Entropy of a five-state model with exclusions up to second neighbours on the square lattice

Each site of the infinite square lattice is in one of the states a, b, c, d, e. Horizontal, vertical and diagonal neighbours may not form the pairs be, cc, dd or ee, in either order. All allowed configurations have weight 1. Bound κ = lim Z^(1/N), where Z sums these weights on a rectangle of N sites with free boundaries. The entropy per site is ln κ.

Bounds are rounded outwards (lower ones down, upper ones up), and the gaps between them come from the printed numbers.

Let λₙ and μₙ be the growth factors of Z per row on an open strip and on a cylinder, with rows of n sites. Building Z column by column instead uses a matrix S that is symmetric, because the weights are mirror symmetric. Rayleigh's principle for S, with half of a strip as trial vector, gives κ^(n−m) ≥ λₙ/λₘ for odd m < n, and tr Sⁿ gives κⁿ ≤ μₙ for even n (Calkin–Wilf).

Each growth factor is the top eigenvalue of a transfer matrix T. Rows equivalent under spatial symmetry or exchanging c with d form one class, as do those joined by a slash, which continue alike. Entry (i, j) sums the weights of all rows of class j that can follow one of class i. Rows that are forbidden, or that nothing can follow, are left out.

Strip of 1, on a, b, c, e: T = [1 1 2 1; 1 1 2 0; 1 1 1 1; 1 0 2 0] has the characteristic factor x⁴ − 3x³ − 5x² + 2x + 1, so λ₁ ≈ 4.0886.
Strip of 2, on aa, ab/bb, ac, ae, bc, cd, ce: T = [1 3 4 2 4 2 4; 1 3 4 0 4 2 0; 1 3 2 2 2 0 2; 1 0 4 0 0 2 0; 1 3 2 0 2 0 0; 1 3 0 2 0 0 0; 1 0 2 0 0 0 0] maps (47, 40, 31, 19, 26, 19, 10) to (511, 433, 339, 209, 281, 205, 109), so 205/19 ≤ λ₂ ≤ 209/19. Numerically, λ₂ ≈ 10.865. Closing it changes nothing, so μ₂ = λ₂.
Cylinder of 3, on aaa, aab/abb/bbb, aac, aae, abc/bbc, acd, ace, bcd, cde: T = [1 7 6 3 18 6 12 6 6; 1 7 6 0 18 6 0 6 0; 1 7 3 3 9 0 6 0 0; 1 0 6 0 0 6 0 0 0; 1 7 3 0 9 0 0 0 0; 1 7 0 3 0 0 0 0 0; 1 0 3 0 0 0 0 0 0; 1 7 0 0 0 0 0 0 0; 1 0 0 0 0 0 0 0 0] maps (209, 191, 122, 51, 111, 65, 22, 59, 8) to (5485, 5020, 3196, 1331, 2911, 1699, 575, 1546, 209), so 1331/51 ≤ μ₃ ≤ 5020/191. Numerically, μ₃ ≈ 26.238.

Each eigenvalue lies between a Rayleigh quotient and the largest ratio (Tv)ᵢ/vᵢ of a positive vector (Collatz–Wielandt), and what follows uses those enclosures unrounded, or the exact values. The table takes the best m, and gives the least gap so far in ln κ over the entropy, Δ ≈ 1.10 per site. The time at n = 5 includes finding μ₅.
n | m | κ ≥ | κ ≤ | gap/Δ | time
2 | 1 | 2.6574 | 3.2963 | 20% | <0.01 s
3 | 1 | 2.8580 | – | 13% | <0.01 s
4 | 3 | 2.9905 | 3.0311 | 1.2% | 0.02 s
5 | 3 | 3.0058 | – | 0.76% | 0.07 s
6 | 5 | 3.0146 | 3.0181 | 0.11% | 0.5 s
7 | 5 | 3.0159 | – | 0.066% | 0.6 s
8 | 7 | 3.01654 | 3.01691 | 0.011% | 17 s

Parity matters here: λ₃/λ₂ = 3.074 exceeds κ and μ₃^(1/3) = 2.972 is below κ. The trial vector may also weight the states a, b, c, d, e along each side of the strip: (5, 5, 3, 3, 1) lifts λ₂/λ₁ from 2.6574 to 3.0120, and (5, 5, 3, 3, 1) lifts λ₄/λ₃ from 2.99050 to 3.01661.

Altogether 3.01661 ≤ κ ≤ 3.01691, so 1.104133 ≤ ln κ ≤ 1.104234. With activities exp(∓0.05) for state a, μ₈ gives κ ≤ 2.95701 and κ ≤ 3.07984. By convexity, with κ ≥ 3.01661, its share ρ of the sites obeys 0.399 ≤ ρ ≤ 0.415.